Raising a lower bound with cutting planes, one fixed square at a time: 5 electrons in 4 orbitals of the aminoxyl radical with its N–O bond stretched to 2.00 Å

The aminoxyl radical (H₂NO, SMILES N[O]), with its N–O bond stretched from 1.28 to 2.00 Å. Its heavy atoms lie in the xy plane. We keep 5 electrons in 4 localized ROHF/6-31G* orbitals of the doublet, and freeze the other 12. Filled in the mean field: 1 = pz(O), 2 = σ(N–O). Half filled: 3 = p(O). Empty: 4 = σ*(N–O).

Let a_p and b_p remove an up and a down electron from orbital p, and E_pq = a_p†a_q + b_p†b_q. Then H = Σ h_pq E_pq + ½ Σ (pq|rs) (E_pq E_rs − δ_qr E_ps) is defined by these rounded integrals, with h_pq = h_qp and (pq|rs) = (qp|rs) = (rs|pq). Any others are set to zero. That can drop small repulsion integrals, apart from their mean field, which we add to h. With that and the rounding, this H is only a model of the active space. Energies are in millihartree.
h11 = −3047, h22 = −2567, h33 = −3073, h44 = −2223, h23 = 11, h24 = 647, h34 = 23
(11|11) = 799, (11|22) = 514, (11|33) = 729, (11|44) = 490, (22|22) = 542, (22|33) = 520, (22|44) = 543, (33|33) = 822, (33|44) = 498, (44|44) = 592
(12|12) = 23, (13|13) = 40, (14|14) = 20, (23|23) = 23, (24|24) = 212, (34|34) = 21
(11|23) = −4, (11|24) = −211, (11|34) = −8, (22|24) = −43, (22|34) = −2, (33|23) = −4, (33|24) = −214, (33|34) = −9, (44|23) = 2, (44|24) = 12
(12|14) = −21, (23|24) = 4, (23|34) = −21, (24|34) = 6

E₀ is the lowest energy of this finite-basis H for 5 electrons with total spin 1/2. ⟨H⟩ is linear in the moments γ_pq = ⟨E_pq⟩ and Γ(pq|rs) = ⟨E_pq E_rs⟩ − δ_qr γ_ps, the spin-free one- and two-electron reduced density matrices (RDMs). As H is real, we can take the state to be real, with γ_pq = γ_qp and Γ(pq|rs) = Γ(rs|pq) = Γ(qp|sr). Minimizing ⟨H⟩ over all values of the moments that meet a chosen set of necessary conditions is a semidefinite program, and gives a lower bound (the variational 2-RDM method, or bootstrap).

Our operators are the excitations E_pq, the triplet excitations M_pq = √6 b_p†a_q, the singlet pairs S_pq = b_q a_p + b_p a_q, the triplet pairs T_pq = √6 a_q a_p, the hole pairs S† and T†, and c_p = √2 a_p and c†. The square roots only clear fractions. Averaging a state over all directions of its spin leaves γ and Γ unchanged, so we always do so, for trial states too. Then γ and Γ determine the averages of our operators' products. Normal ordering gives
⟨E_pq†E_rs⟩ = δ_pr γ_qs + Γ(qp|rs)
⟨M_pq†M_rs⟩ = 3δ_pr γ_qs − Γ(qp|rs) − 2Γ(qs|rp)
⟨S_pq†S_rs⟩ = Γ(pr|qs) + Γ(ps|qr)
⟨T_pq†T_rs⟩ = Γ(pr|qs) − Γ(ps|qr)
⟨c_p†c_q⟩ = γ_pq
For holes, add 2δ_pq w_rs + 2δ_rs w_pq − δ_ps w_rq − δ_rq w_ps to each Γ(pq|rs), where w = δ − γ.

The N-representability conditions that we impose are:
- Sum rules, two for the number of electrons and one for the total spin: R = Σ γ_pp − 5, R_pq = Σ_r Γ(pq|rr) − 4γ_pq and V = Σ Γ(pq|qp) + 4 are zero.
- Box bounds: 0 ≤ γ_pp ≤ 2, 0 ≤ Γ(pp|qq) ≤ 4, and any other γ is within ±1 and Γ within ±2.
- ⟨A†A⟩ ≥ 0 for each single operator A above.
- The square O†O has ⟨O†O⟩ ≥ 0 for every real combination O of the operators in a chosen basis, so that their moment matrix ⟨A†B⟩ is positive semidefinite. It has a block for each type of operator, and the constant 1 counts as type E. Complete blocks give the P (S, T), Q (S†, T†) and G (E, M) conditions.

This H is small enough to diagonalize, so we do that first. To make a trial state, we take the main kets of the exact lowest state, and optimize and round their amplitudes. This trial state, which we don't normalize, gives an upper bound. In its kets, pq creates the singlet pair a_p†b_q† + a_q†b_p†, pp creates a_p†b_p†, and a lone p creates a_p†.
ψ = 50|11 22 3⟩ − 16|11 44 3⟩ − 8|11 34 2⟩ − 2|11 24 3⟩
Its energy is U ≈ −8588.432, and its correlation energy, counted from its first ket, is 73. The orbitals hold 2.00, 1.78, 1.00 and 0.22 electrons. By the gap we mean U minus the lower bound, and by a gain or loss a rise or fall of the lower bound. We also solve with complete blocks beforehand, and use that bound and E₀ to judge our progress and decide when to stop.

We start with these operators in the basis:
Complete blocks: S†
The bound is then −9164.

Instead of enlarging the basis, we now add cutting planes: single conditions ⟨O†O⟩ ≥ 0, in which O has up to 4 terms with fixed coefficients. The most violated cut on a few operators is the lowest eigenvector of their moment matrix at the minimizer. We also try 1 − θ times that matrix plus θ times the trial state's, which favours an O that nearly annihilates ψ. The eigenvectors are scaled and rounded to integers.

If the square averages to −v at the minimizer and to s in ψ, then moving the minimizer a fraction v/(v + s) of the way to ψ satisfies the cut. So its gain has the ceiling gap × v/(v + s). At each step we search all the operators, in the basis or not, for small sets that give a violated cut, and shortlist up to ten by cheap estimates that use ψ. We make their cuts for θ = 0, 0.5, 0.8 and 0.95, and discard any that the minimizer satisfies. We try the rest by solving again, and keep the best. Those that we show or work through are picked afterwards: the winner, and a random sample that favours cuts from the same set. Choices are made before rounding, and ties or very near ties are broken arbitrarily. Gains, losses and computed bounds follow from the rounded gaps, so a very small gain or loss shows as zero. Moments, matrix entries, weights and other diagnostics are each rounded from unrounded values, so they can disagree in the last digits, or show as zero when small. Numbers are computed in floating point unless they are called proved. Proved bounds are rounded outwards, and the windows between them come from the printed numbers, as do percentages. By the minimizer we mean the optimal moments, taken near their analytic centre if they aren't unique.

The dual solution is a certificate: it writes ⟨H⟩ as the bound plus nonnegative terms, such as weighted squares. A term's slack is its value in ψ, so the slacks add up to the gap and show where the bound, or ψ, falls short. In a tight certificate, an operator's square can therefore have a large weight only if the operator nearly annihilates ψ. A certificate's split into squares isn't unique, so squares that we quote in different places can come from different splits.

Step 1. The gap is 576. We try 15 cuts, and show 7.
Terms with most slack, taking at most one from each block: 376(1 + γ24) has 394; the square of S24† + 0.51 S44† + 0.16 S22† + 0.05 S33† + … with weight 167 has 105.
The minimizer has γ24 = −1 (0.05 in ψ; coefficient 1294 in ⟨H⟩, counting every term with this moment). For A = c4 and B = c2,
⟨A†A⟩ = γ44 = 0.028
⟨A†B⟩ = γ24 = −1, ⟨B†B⟩ = γ22 = 1.09
In ψ, these entries are 0.215; 0.048, 1.78.
θ | O | ⟨O†O⟩ | in ψ | ceiling | gain
0 | 2A + B | −2.8 | 2.8 | 288 | 157
0.5 | 3A + B | −4.7 | 4.0 | 311 | 120
0.8 | 5A + B | −8.2 | 7.6 | 299 | 73
0.5 | 3 E24 + E22 | −10 | 5.9 | 362 | 132
0.5 | 2 E24 + 2 E44 + E42 | −27 | 1.8 | 540 | 435
0.5 | M24 − M44 | −11 | 0.6 | 546 | 263
0.5 | S24 + S44 | −7.7 | 0.27 | 556 | 419
We keep the square of 2 E24 + 2 E44 + E42. To see why E24 and E42 go together, note that E24|11 44 3⟩ = E42|11 22 3⟩. These kets have amplitudes −16 and 50 in ψ, so they cancel in E24 + 0.32 E42. Its square averages to 0.0062 in ψ, against 0.18 for E24 alone.

Step 2. The gap is 140.7. We try 20 cuts, and show 8.
Terms with most slack: the square of S44† + 0.74 S22† + 0.38 S34† + 0.24 S24† + … with weight 19 has 41; the square of E24 + E44 + 0.5 E42 with weight 93 has 41; 6.0(2 + Γ(11|24)) has 13.
The minimizer has Γ(22|24) = −1.37 (0.07 in ψ; coefficient −86 in ⟨H⟩) and Γ(22|22) = 0.61 (1.75 in ψ). For A = S22, B = S24, C = S23 and D = S44,
⟨A†A⟩ = 2Γ(22|22) = 1.21
⟨A†B⟩ = 2Γ(22|24) = −2.74, ⟨B†B⟩ = Γ(22|44) + Γ(24|42) = 0.26
⟨A†C⟩ = 2Γ(22|23) = −1.04, ⟨B†C⟩ = Γ(22|34) + Γ(23|42) = −1.33, ⟨C†C⟩ = Γ(22|33) + Γ(23|32) = 0.21
⟨A†D⟩ = 2Γ(24|24) = −1.72, ⟨B†D⟩ = 2Γ(24|44) = −1.40, ⟨C†D⟩ = 2Γ(24|34) = −0.78, ⟨D†D⟩ = 2Γ(44|44) = 2.31
In ψ, these entries are 3.50; 0.14, 0.006; 0, 0, 0.91; −1.12, −0.045, 0, 0.36.
θ | O | ⟨O†O⟩ | in ψ | ceiling | gain
0 | 2A + 2B + C + D | −37 | 12 | 106 | 32.2
0.5 | 2B + A + C + D | −24 | 2.9 | 126 | 44.9
0.8 | 3B + 2D + A + C | −40 | 1.7 | 135 | 60.4
0.95 | 7B + 6D + 2A + C | −167 | 1.4 | 140 | 86.3
0.5 | M24 + M32 − M42 − M44 | −17 | 5.6 | 106 | 24.2
0.95 | 2 M44 − M34 | −15 | 0.7 | 134 | 6.1
0 | S22 + S23 + S24 | −8.5 | 4.7 | 91 | 16.6
0.8 | T13† − T14† | −10 | 0 | 141 | 9.8
We keep the square of 7 S24 + 6 S44 + 2 S22 + S23. Note that S44|11 44 3⟩ = S22|11 22 3⟩. These kets have amplitudes −16 and 50 in ψ, so they cancel in S44 + 0.32 S22. Its square averages to 0 in ψ, against 0.36 for S44 alone.

Step 3. The gap is 54.4. We try 13 cuts, and show 5.
Slack in each block or other part of the certificate, leaving out any that rounds to zero: box bounds 25, single operators 7, cuts 13, S† 9.
The minimizer has Γ(12|41) = 1.96 (−0.05 in ψ; coefficient −42 in ⟨H⟩). For A = E12 and B = E14,
⟨A†A⟩ = γ22 + Γ(12|21) = 0.01
⟨A†B⟩ = γ24 + Γ(12|41) = 1.92, ⟨B†B⟩ = γ44 + Γ(14|41) = 0
In ψ, these entries are 0; 0, 0.
θ | O | ⟨O†O⟩ | in ψ | ceiling | gain
0 | A − B | −3.8 | 0 | 54 | 11.5
0.95 | 4 E23 − 3 E24 − E43 | −26 | 2.6 | 49 | 3.5
0.95 | 5 E34 − E33 | −19 | 5.0 | 43 | 9.3
0.8 | T12† + T14† | −7.7 | 0 | 54 | 11.5
0 | 3 T23† + 2 T34† | −32 | 17 | 36 | 8.0
We keep the square of E12 − E14. Since E14 puts an electron into the nearly full pz(O), it nearly annihilates ψ, and its square averages to about 0 there.

Step 4. The gap is 42.9. We try 15 cuts, and show 6.
Terms with most slack: the square of E24 + E44 + 0.5 E42 with weight 27 has 12; 4.0(2 − Γ(11|34)) has 8; the square of S23† − 0.64 S24† − 0.53 S22† − 0.5 S34† + … with weight 33 has 7.
The minimizer has Γ(33|34) = 1.01 (0.00 in ψ; coefficient −18 in ⟨H⟩). For A = S33 and B = S34,
⟨A†A⟩ = 2Γ(33|33) = 0.04
⟨A†B⟩ = 2Γ(33|34) = 2.02, ⟨B†B⟩ = Γ(33|44) + Γ(34|43) = 0
In ψ, these entries are 0; 0, 0.16.
θ | O | ⟨O†O⟩ | in ψ | ceiling | gain
0 | A − B | −4.0 | 0.16 | 41 | 6.5
0.95 | 2A − B | −7.9 | 0.16 | 42 | 3.6
0.8 | 3 E34 − 1 | −5.0 | 2.4 | 29.0 | 7.4
0.5 | 4 E34 − E11 | −12 | 6.5 | 27.8 | 6.0
0.95 | 5 E34 − E33 | −19 | 5.0 | 34 | 9.0
0 | 2 S24 − S23 | −2.8 | 0.93 | 32 | 3.9
We keep the square of 5 E34 − E33.

Step 5. The gap is 33.9. We try 12 cuts, and show 6.
The minimizer has Γ(11|34) = 2 (0.00 in ψ; coefficient −16 in ⟨H⟩) and Γ(13|41) = −1.94 (0.00 in ψ; coefficient 0 in ⟨H⟩). For A = T13† and B = T14†,
⟨A†A⟩ = 6 − 3γ11 − 3γ33 + Γ(11|33) − Γ(13|31) = 0
⟨A†B⟩ = −3γ34 + Γ(11|34) − Γ(13|41) = 3.74, ⟨B†B⟩ = 6 − 3γ11 − 3γ44 + Γ(11|44) − Γ(14|41) = 0.11
In ψ, these entries are 0; 0, 0.
θ | O | ⟨O†O⟩ | in ψ | ceiling | gain
0 | A − B | −7.4 | 0 | 34 | 5.5
0.95 | E23 − E24 | −3.7 | 0.31 | 31 | 7.4
0.5 | M22 + M34 | −3.7 | 0.38 | 31 | 7.4
0 | M23 − M24 | −4.0 | 0.91 | 27.6 | 7.0
0 | 3 T24 + 2 T23 | −36 | 11 | 26.0 | 6.1
0.95 | 2 T24† + T23† | −17 | 0.6 | 33 | 8.1
We keep the square of 2 T24† + T23†.

Step 6. The gap is 25.77. We try 13 cuts, and show 7.
Slack by part: box bounds 3.9, single operators 5.6, cuts 5.7, S† 10.6.
The minimizer has Γ(23|44) = 1.02 (0.00 in ψ; coefficient 4 in ⟨H⟩). For A = S24 and B = S34,
⟨A†A⟩ = Γ(22|44) + Γ(24|42) = 0.03
⟨A†B⟩ = Γ(23|44) + Γ(24|43) = 1.08, ⟨B†B⟩ = Γ(33|44) + Γ(34|43) = 0.01
In ψ, these entries are 0.006; 0, 0.158.
θ | O | ⟨O†O⟩ | in ψ | ceiling | gain
0 | A − B | −2.1 | 0.16 | 23.9 | 3.63
0.95 | 3A − B | −6.2 | 0.21 | 24.9 | 3.36
0 | E23 + E32 − E33 | −3.8 | 2.0 | 16.9 | 2.39
0 | 2 M22 + M32 | −9.2 | 3.1 | 19.3 | 2.88
0.5 | 2 M23 + M33 | −8.2 | 4.2 | 17.0 | 2.63
0.95 | T12† + T13† | −4.0 | 0 | 25.8 | 0.00
0 | 3 c2† + 2 c3† | −6.7 | 5.9 | 13.7 | 2.15
We keep the square of S24 − S34.

Step 7. The gap is 22.14. We try 11 cuts, and show 5.
Terms with most slack: the square of S23† − 0.74 S24† − 0.44 S34† − 0.33 S33† + … with weight 37 has 9; the square of E34 with weight 23 has 3.6.
The minimizer has Γ(34|43) = −0.19 (−0.06 in ψ; coefficient 21 in ⟨H⟩) and Γ(23|34) = 0.37 (0.25 in ψ; coefficient −42 in ⟨H⟩). For A = E34 and B = E32,
⟨A†A⟩ = γ44 + Γ(34|43) = 0
⟨A†B⟩ = γ24 + Γ(23|34) = 0.46, ⟨B†B⟩ = γ22 + Γ(23|32) = 1.13
In ψ, these entries are 0.158; 0.30, 0.91.
θ | O | ⟨O†O⟩ | in ψ | ceiling | gain
0 | 3A − B | −1.6 | 0.53 | 16.6 | 1.58
0.8 | 4 M22 + M24 | −0.83 | 1.8 | 7.0 | 0.63
0.8 | 7 S44 + 2 S22 | −9.3 | 0.20 | 21.7 | 0.31
0.5 | 2 S24 + S44 | −0.29 | 0.20 | 13.1 | 0.86
0.5 | T13† + T14† | −1.3 | 0 | 22.1 | 0.13
We keep the square of 3 E34 − E32. Note that E34|11 34 2⟩ = −2 E32|11 22 3⟩ and E34|11 24 3⟩ = E32|11 22 3⟩. In ψ, |11 34 2⟩, |11 24 3⟩ and |11 22 3⟩ have amplitudes −8, −2 and 50, so they cancel in E34 − 0.28 E32. Its square averages to 0.061 in ψ, against 0.16 for E34 alone.

Step 8. The gap is 20.56. We try 14 cuts, and show 7.
The minimizer has Γ(24|44) = −0.07 (−0.02 in ψ; coefficient 24 in ⟨H⟩). For A = S24 and B = S44,
⟨A†A⟩ = Γ(22|44) + Γ(24|42) = 0.0278
⟨A†B⟩ = 2Γ(24|44) = −0.147, ⟨B†B⟩ = 2Γ(44|44) = 0.29
In ψ, these entries are 0.0056; −0.04476, 0.358.
θ | O | ⟨O†O⟩ | in ψ | ceiling | gain
0 | 2A + B | −0.19 | 0.20 | 10.0 | 0.59
0.5 | 3A + B | −0.34 | 0.14 | 14.6 | 1.03
0.8 | 5A + B | −0.49 | 0.050 | 18.7 | 0.16
0.95 | 7A + B | −0.41 | 0.006 | 20.3 | 0.02
0.95 | 14 M22 + M42 | −5.2 | 21 | 4.1 | 0.16
0.8 | M34 − M44 | −2.6 | 0.38 | 17.9 | 0.04
0.95 | T13† − T14† | −1.6 | 0 | 20.6 | 0.04
We keep the square of 3 S24 + S44.

Step 9. The gap is 19.53. We try 14 cuts, and show 6.
The minimizer has Γ(22|22) = 1.85 (1.75 in ψ). For A = M22 and B = M24,
⟨A†A⟩ = 3γ22 − 3Γ(22|22) = 0
⟨A†B⟩ = 3γ24 − 3Γ(22|24) = −0.111, ⟨B†B⟩ = 3γ44 − 2Γ(22|44) − Γ(24|42) = 0.42
In ψ, these entries are 0.109; −0.067, 0.60.
θ | O | ⟨O†O⟩ | in ψ | ceiling | gain
0 | 4A + B | −0.47 | 1.8 | 4.0 | 0.40
0.95 | 5A + B | −0.69 | 2.7 | 4.0 | 0.51
0.8 | 7 E34 + 4 E44 − E11 | −31 | 15 | 13.2 | 0.23
0.8 | 2 E34 + E44 | −1.6 | 1.0 | 12.0 | 0.18
0.95 | 2 M44 − M34 | −5.9 | 0.71 | 17.4 | 0.17
0.95 | 2 S34 + S44 | −3.9 | 1.0 | 15.5 | 0.24
We keep the square of 5 M22 + M24.

Step 10. The gap is 19.02. We try 11 cuts, and show 4.
The minimizer has Γ(13|41) = −0.45 (0.00 in ψ; coefficient 0 in ⟨H⟩). For A = E13 and B = E14,
⟨A†A⟩ = γ33 + Γ(13|31) = 0.01
⟨A†B⟩ = γ34 + Γ(13|41) = −0.336, ⟨B†B⟩ = γ44 + Γ(14|41) = 0
In ψ, these entries are 0; 0, 0.
θ | O | ⟨O†O⟩ | in ψ | ceiling | gain
0 | A + B | −0.66 | 0 | 19.0 | 0.15
0 | 3 E34 + 2 E44 − E33 | −4.9 | 3.1 | 11.6 | 0.30
0.95 | 2 M44 − M34 | −4.8 | 0.71 | 16.6 | 0.16
0 | S34 + S44 | −1.4 | 0.52 | 13.9 | 0.22
We keep the square of 3 E34 + 2 E44 − E33.

Step 11. The gap is 18.72. We try 18 cuts, and show 5.
Slack by part: single operators 0.5, cuts 9.4, S† 8.8.
The minimizer has γ23 = 0.13 (0.00 in ψ; coefficient 22 in ⟨H⟩) and Γ(22|22) = 1.83 (1.75 in ψ). For A = M22, B = M23 and C = M24,
⟨A†A⟩ = 3γ22 − 3Γ(22|22) = 0.02
⟨A†B⟩ = 3γ23 − 3Γ(22|23) = 0.17, ⟨B†B⟩ = 3γ33 − 2Γ(22|33) − Γ(23|32) = 0.13
⟨A†C⟩ = 3γ24 − 3Γ(22|24) = −0.09, ⟨B†C⟩ = 3γ34 − 2Γ(22|34) − Γ(23|42) = 0.08, ⟨C†C⟩ = 3γ44 − 2Γ(22|44) − Γ(24|42) = 0.46
In ψ, these entries are 0.11; 0, 0.31; −0.07, 0, 0.60.
θ | O | ⟨O†O⟩ | in ψ | ceiling | gain
0 | 3A − 2B + C | −1.7 | 2.4 | 7.8 | 0.53
0.5 | 4A − 2B + C | −2.5 | 3.0 | 8.5 | 0.69
0.8 | 4A − B + C | −1.3 | 2.1 | 7.2 | 0.90
0 | 4 M22 − 4 M23 + 3 M24 − M42 | −6.6 | 7.4 | 8.8 | 0.82
0.95 | 7 S33 − S34 | −4.5 | 0.16 | 18.1 | 0.03
We keep the square of 4 M22 − M23 + M24.

Steps 12 to 26, showing only what we keep:
step | gap | θ | O | ⟨O†O⟩ | in ψ | ceiling | gain
12 | 17.82 | 0.8 | 9 E34 − 3 E32 − E33 | −4.4 | 5.7 | 7.8 | 0.83
13 | 16.99 | 0.5 | 9 M22 + M32 | −3.9 | 11 | 4.4 | 0.19
14 | 16.80 | 0.5 | 3 M24 − M23 − M42 | −0.76 | 1.0 | 7.3 | 0.19
15 | 16.61 | 0.8 | 10 S44 + 3 S22 + 3 S33 − S23 | −18 | 1.0 | 15.7 | 0.18
16 | 16.43 | 0 | 2 E14 − E12 | −0.43 | 0 | 16.4 | 0.46
17 | 15.97 | 0.5 | 5 M44 − 4 M24 + M42 − M43 | −14 | 6.3 | 11.0 | 1.63
18 | 14.34 | 0 | T12† + T13† | −7.9 | 0 | 14.3 | 0.99
19 | 13.35 | 0.5 | 7 S44 + 4 S24 + 2 S22 | −5.5 | 0.02 | 13.3 | 1.43
20 | 11.92 | 0 | 3 S24 + 3 S34 − S23 | −3.1 | 0.58 | 10.0 | 0.43
21 | 11.49 | 0 | 4 M44 − M24 | −0.67 | 1.8 | 3.1 | 0.15
22 | 11.34 | 0.5 | 13 M24 − 4 M42 − 3 M44 + 2 M33 | −14 | 6.6 | 7.7 | 0.59
23 | 10.75 | 0 | 5 S34 − 2 S23 | −1.2 | 1.6 | 4.6 | 0.26
24 | 10.49 | 0.5 | 4 S44 + 3 S24 + 3 S33 + S22 | −3.1 | 0.09 | 10.2 | 0.18
25 | 10.31 | 0.95 | 12 S24 + 11 S44 + 3 S22 + 3 S33 | −14 | <0.1 | 10.3 | 0.47
26 | 9.84 | 0 | 3 E34 − 2 E11 + 2 E22 + 2 E44 | −6.6 | 1.4 | 8.1 | 0.48

With 26 cuts, the bound is −8597.79 and the gap is 9.36. We stop here to keep the program small. These are the cuts' weights in the final certificate, and what each is now worth:
step | gain when added | weight now | loss if removed now
1 | 435 | 0 | 0.00
2 | 86.3 | 0.91 | 17.92
3 | 11.5 | 0 | 0.00
4 | 9.0 | 0 | 0.00
5 | 8.1 | 0.18 | 0.06
6 | 3.63 | 0 | 0.00
7 | 1.58 | 0.93 | 0.14
8 | 1.03 | 0 | 0.00
9 | 0.51 | 0 | 0.00
10 | 0.30 | 0 | 0.00
11 | 0.90 | 0 | 0.00
12 | 0.83 | 0.10 | 0.26
13 | 0.19 | 0 | 0.00
14 | 0.19 | 0 | 0.00
15 | 0.18 | 0 | 0.00
16 | 0.46 | 5.6 | 2.22
17 | 1.63 | 0.30 | 1.48
18 | 0.99 | 0.15 | 0.94
19 | 1.43 | 0.51 | 2.43
20 | 0.43 | 0.15 | 0.23
21 | 0.15 | 0 | 0.00
22 | 0.59 | 0.14 | 1.42
23 | 0.26 | 0 | 0.00
24 | 0.18 | 0 | 0.00
25 | 0.47 | 0.11 | 0.95
26 | 0.48 | 0.11 | 0.48
Putting the cuts' terms into the basis instead (28 more operators), so that the solver can choose the coefficients, leaves a gap of 5.24.

Completing every block, which gives all of P, Q and G, would leave a gap of 4.04. Adding the T1 and T2 conditions as well, ⟨O†O + OO†⟩ ≥ 0 for every cubic O, would leave 0.573.

For a proof in whole numbers, we take the conditions that we chose, and leave out operators or split blocks wherever that loses little. We then search for whole numbers near their sum-of-squares certificate for 40⟨H⟩, by lattice reduction and simulated annealing, having found nothing good enough for 2⟨H⟩, 4⟨H⟩, 10⟨H⟩ or 20⟨H⟩. Each Gram matrix Z below is given by its lower triangle. It is positive semidefinite, since in Gaussian elimination every pivot is positive, and so Σ Z_AB ⟨A†B⟩ ≥ 0.

S24†: 7604
S22†: 2333 1821
S33†: −564 194 1740
S11†: −420 230 400 1545
S23†: −9 23 7 0 990
S44†: 1073 746 78 200 18 321
S34†: 125 80 −29 0 −435 30 199
Pivots: 7604, 1105, 1576, 1366, 989, 1.4, 0.43

S13†: 2467
S12†: 7 891
S14†: 0 −438 222
Pivots: 2467, 891, 6.7

Single squares, with |O|² = O†O: 64|3 E34 − E32|² + 201|2 E14 − E12|² + 3|3 E34 − 2 E11 + 2 E22 + 2 E44|² + 60|M14|² + 15|5 M44 − 4 M24 + M42 − M43|² + 5|13 M24 − 4 M42 − 3 M44 + 2 M33|² + 32|7 S24 + 6 S44 + 2 S22 + S23|² + 27|7 S44 + 4 S24 + 2 S22|² + 11|3 S24 + 3 S34 − S23|² + 4|12 S24 + 11 S44 + 3 S22 + 3 S33|² + 409|T24†|² + 694|T13†|² + 11|2 T24† + T23†|² + 7|T12† + T13†|²
Sum rules: −58149 R + 12961 R11 + 6725 R22 − 348 R23 − 16004 R24 + 13031 R33 − 604 R34 + 6561 R44 − 83 V
Subtract the averages of all these from 40⟨H⟩. For example, these coefficients of 40⟨H⟩ split as follows:
γ24: 51760 = −378 (single squares) − 11878 (S†) + 64016 (sum rules)
Γ(11|24): −16880 = −876 (S†) − 16004 (sum rules)
Γ(12|21): 920 = 194 (single squares) + 891 (S†) − 166 (sum rules) + 1 (remainder)
Γ(13|31): 1600 = −701 (single squares) + 2467 (S†) − 166 (sum rules)
Γ(22|24): −3440 = 3232 (single squares) + 9332 (S†) − 16004 (sum rules)
Γ(23|32): 920 = 96 (single squares) + 990 (S†) − 166 (sum rules)
Γ(23|34): −1680 = −810 (single squares) − 870 (S†)
Γ(24|24): 8480 = 5496 (single squares) + 2984 (S†)
Γ(24|33): −17120 = −246 (single squares) − 870 (S†) − 16004 (sum rules)
Γ(24|42): 8480 = 1042 (single squares) + 7604 (S†) − 166 (sum rules)
The remainder is −343899 − 15γ11 − 11γ22 + 4γ23 − 8γ34 + 27γ44 + Γ(12|21) + 38Γ(22|44) + 2Γ(24|43) − 2Γ(34|44) + 50Γ(44|44), which by the box bounds is at least −343973.
So E₀ ≥ −343973/40. The computed bound was −8597.79, so this shorter proof gives up 1.54.

With the trial state, we have proved −8599.33 ≤ E₀ ≤ −8588.43, a window of 10.90, or 15% of ψ's correlation energy. Our earlier diagonalization gave E₀ ≈ −8588.91, so the lower bound is off by 10.42 and the upper by 0.48.